Lower bounds from smaller clusters, for charges (−2, −1, +6, −3) of masses (10, 3, 1, 1) in a plane

Four point charges move in a continuous plane, with H = Σ pᵢ²/2mᵢ + Σᵢ<ⱼ qᵢqⱼ/rᵢⱼ and ħ = 1. Particles 1 to 4 have charges −2, −1, +6, −3 and masses 10, 3, 1, 1. E is the bottom of the spectrum, at zero total momentum. Labels such as 13 name groups of particles. Bound E by splitting H.

Bounds are rounded outwards (lower ones down, upper ones up). Gaps, and percentages of them, come from the printed numbers.

If H is split into pieces, E is at least the sum of their ground energies. An attraction −g/r with kinetic energy νk²/2, where the momentum k is conjugate to the separation, has the ground energy −2g²/ν. An isolated pair has ν = 1/mᵢ + 1/mⱼ:
attracting pairs | g | ν | energy alone
13 | 12 | 1.1 | −261.8
23 | 6 | 4/3 | −54
34 | 18 | 2 | −324

Drop the repulsions (12, 14, 24) and divide each particle's kinetic energy equally among its attractions. Rounded down, the pairs get ν₁₃ = 13/30; ν₂₃ = 2/3; ν₃₄ = 4/3, so E ≥ −2[144/(13/30) + 36/(2/3) + 324/(4/3)] ≥ −1258.7. Better, particle 3 gives 0.71 to 13, 0.07 to 23 and 0.22 to 34. Then ν₁₃ = 0.81; ν₂₃ = 0.4033; ν₃₄ = 1.22, and E ≥ −2[144/0.81 + 36/0.4033 + 324/1.22] ≥ −1065.3.

At zero total momentum p₁ can be eliminated, and any combination Σcₙpₙ with cⱼ − cᵢ = 1 (and c₁ = 0) is conjugate to the separation of i and j. A semidefinite program picks
k₁₃ = 0.281p₂ + p₃ + 0.5p₄, ν₁₃ = 0.891
k₂₃ = −0.715p₂ + 0.285p₃ + 0.079p₄, ν₂₃ = 0.708
k₃₄ = 0.012p₂ − 0.293p₃ + 0.707p₄, ν₃₄ = 1.746
To three decimals, Σνk² is 0.433p₂² + 1.098p₃² + 1.1p₄² + 0.2p₂·p₃ + 0.2p₂·p₄ + 0.2p₃·p₄, and twice the kinetic energy is 0.433p₂² + 1.1p₃² + 1.1p₄² + 0.2p₂·p₃ + 0.2p₂·p₄ + 0.2p₃·p₄. Unrounded, the latter minus the former is positive semidefinite. So E ≥ −2[144/0.891 + 36/0.708 + 324/1.746] ≥ −796.1.

A triple can also keep part of a repulsion. Each takes a positive part of the kinetic form, which fixes its three ν (rounded here, with their shares of the isolated values; the rest of each is spent in triples that lack that pair). Its energy is at least inf (hφ)/φ for its Hamiltonian h and any φ > 0 (Barta). Here log φ is a polynomial of 255 terms in compactified distances, and Bernstein expansions verify the infimum. With optimized shares:
123: potential −2.76/r₁₃ − 3/r₂₃ + 2/r₁₂, with ν₁₃ = 0.2541 (23%), ν₂₃ = 0.5149 (39%), ν₁₂ = 0.1466 (34%). Its pair 13 alone would have −59.96, and the triple is above −72.22.
134: potential −9.24/r₁₃ − 13.86/r₃₄ + 6/r₁₄, with ν₁₃ = 0.8198 (75%), ν₃₄ = 1.5194 (76%), ν₁₄ = 0.6933 (63%). Its pair 34 alone would have −252.9, and the triple is above −358.83.
234: potential −3/r₂₃ − 4.14/r₃₄ + 3/r₂₄, with ν₂₃ = 0.3734 (28%), ν₃₄ = 0.4573 (23%), ν₂₄ = 0.3199 (24%). Its pair 34 alone would have −74.96, and the triple is above −78.60.
So E ≥ −72.22 − 358.83 − 78.60 ≥ −509.7.

From above, 200 correlated Gaussians give E ≤ −493.8, in ball arithmetic. Relative to that energy:
pieces | E ≥ | gap | seconds
pairs, equal shares | −1258.7 | 155% | –
pairs, tuned shares | −1065.3 | 116% | –
pairs, mixed momenta | −796.1 | 61% | 0.03
triples | −509.7 | 3.2% | 160
Thus −509.7 ≤ E ≤ −493.8, from the row for triples. Triples close 95% of the gap that pairs leave.

The rest is uncertified. The triples' own trial energies add up to −505.5, so up to about 26% of their gap comes from bounding them, and the rest from the splitting. With the repulsions dropped, the best triples would give about −769. In the Gaussian state the repulsion is 25.2 (12), 136 (14) and 32.4 (24), or 64% of the pairs' gap of 302.3. Each triple's mean in that state exceeds its bound. The last column is the loss, relative to |E|, of the best splitting without that triple and its copies.
triple | mean | excess, over all copies | loss without it
123 | −67.45 | 4.77 | 7.9%
134 | −354.00 | 4.83 | 36%
234 | −72.39 | 6.21 | 8.2%

The relaxations' optimal ⟨1/r⟩, beside the Gaussian state's:
pairs | coupling | pairs' optimum | triples' optimum | Gaussians
12 | +2 | dropped | 14 | 12.6
13 | −12 | 53.9 | 43 | 42.4
14 | +6 | dropped | 22 | 22.6
23 | −6 | 33.9 | 18 | 13.6
24 | +3 | dropped | 11 | 10.8
34 | −18 | 41.2 | 32 | 32.8